12 repelling beads joined by 11 springs into a tree

Classical beads a to l move in three dimensions. Each of the springs ab, bc, cd, de, dh, di, dj, dk, dl, ef, fg has the energy r²/2, and each of the 66 pairs of beads adds 1/r³, r being their distance. Springs can cross. Enclose the lowest energy E₀.

Bounds are rounded outwards (lower ones down, upper ones up), the best c down, and energies in other dimensions up. Unless stated otherwise, gaps come from the printed bounds.

For any w > 0, 1/r³ ≥ m(w) − wr²/2 with m = (5/2)(w/3)^(3/5), and equality at w = 3/r⁵. Giving each pair a weight w leaves Σ m(w) plus a quadratic form in the positions, with the matrix Ω = L − L(w), where L is the springs' graph Laplacian and L(w) that of the weights. So Ω ⪰ 0 proves E₀ ≥ Σ m(w).

Equal weights. The degrees are 1, 2, 2, 7, 2, 2, 1, 1, 1, 1, 1, 1, and det(λ − L) = λ(λ − 1)⁴(λ³ − 5λ² + 6λ − 1)(λ⁴ − 13λ³ + 46λ² − 51λ + 12). Its lowest nonzero root, 0.1981, must cover the eigenvalue 12w of L(w), so w = 0.0165 (rounded down) and E₀ ≥ 7.27.

Paths. There are 11, 25, 14, 13, 2, 1 pairs at graph distances D = 1, 2, 3, 4, 5, 6. Try w = c/D⁵. By Cauchy–Schwarz a pair's r² is at most D times the sum of r² along a shortest path, so it loads each spring there by c/D⁴, shared equally among such paths. The loads, divided by c, are
cd de: 1 + 7/16 + 8/81 + 8/256 + 2/625 + 1/1296 = 1.5715
dh di dj dk dl: 1 + 6/16 + 2/81 + 2/256 = 1.4075
bc ef: 1 + 2/16 + 7/81 + 7/256 + 2/625 + 1/1296 = 1.2427
ab fg: 1 + 1/16 + 1/81 + 6/256 + 1/625 + 1/1296 = 1.1007
Loads up to 1 keep Ω ⪰ 0, so c ≈ 0.6363. The unrounded c gives m ≈ 0.98601, 0.12325, 0.03652, 0.01541, 0.00789, 0.00456 and E₀ ≥ 14.65. Testing Ω directly allows c = 0.7519, for 16.20.

Free weights. E is convex in the Gram matrix of the beads, so its minimum in 11 dimensions is easy to find, and its unrounded distances give the best w, here rounded down.
pairs | D | r | w | m | r in 3D
ab fg | 1 | 1.271 | 0.903 | 1.2164 | 1.27
bc ef | 1 | 1.315 | 0.764 | 1.1003 | 1.32
cd de | 1 | 1.471 | 0.436 | 0.7859 | 1.49
dh di dj dk dl | 1 | 1.412 | 0.534 | 0.8875 | 1.45
ac eg | 2 | 2.586 | 0.0259 | 0.1444 | 2.59
bd df | 2 | 2.785 | 0.0179 | 0.1157 | 2.81
ce | 2 | 2.337 | 0.043 | 0.1958 | 2.98
ch ci cj ck cl eh ei ej ek el | 2 | 2.208 | 0.0571 | 0.2321 | 2.08
hi hj hk hl ij ik il jk jl kl | 2 | 2.141 | 0.0667 | 0.2548 | 1.71–2.76
ad dg | 3 | 4.056 | 0.00273 | 0.0374 | 4.08
be cf | 3 | 3.495 | 0.00575 | 0.0585 | 4.29
bh bi bj bk bl fh fi fj fk fl | 3 | 3.328 | 0.00735 | 0.0678 | 3.16
ae cg | 4 | 4.698 | 0.00131 | 0.0241 | 5.57
ah ai aj ak al gh gi gj gk gl | 4 | 4.510 | 0.0016 | 0.0272 | 4.33
bf | 4 | 4.489 | 0.00164 | 0.0276 | 5.61
af bg | 5 | 5.584 | 0.000552 | 0.0143 | 6.88
ag | 6 | 6.586 | 0.000242 | 0.0087 | 8.15
Ω has the diagonal 0.058, 0.27, 0.439, 3.417, 0.439, 0.27, 0.058, 0.067, 0.067, 0.067, 0.067, 0.067, and exact elimination finds only the positive pivots 0.06, 0.109, 0.09, 0.182, 0.137, 0.08, 0.0002, 0.0003, 0.0003, 0.0003, 0.0002. So E₀ ≥ 17.48. Weights of 14 digits (0.01 s) give 17.48, and with the best of 150 descents in 3D,
17.48 ≤ E₀ ≤ 18.05.

Relative to the upper bound, the gap is 60% with equal weights, 19% with paths, 10% with the best c and 3.2% with free weights. The relaxed optimum spans 6 dimensions (numerically), with Σx² = 34.5, 14.0, 2.29, 2.29, 2.29, 2.29 along its principal axes. The trial has Σx² = 53.4, 5.26, 5.26. Of the gap, from unrounded values, 0.1% is the quadratic form Ω, and the tangents lose 99.9%, led by the rows of hi (81.4%), ce (5.9%) and ch (4.7%). The best energies found in 1D (34.03) and in 2D (19.94) obey the same bound.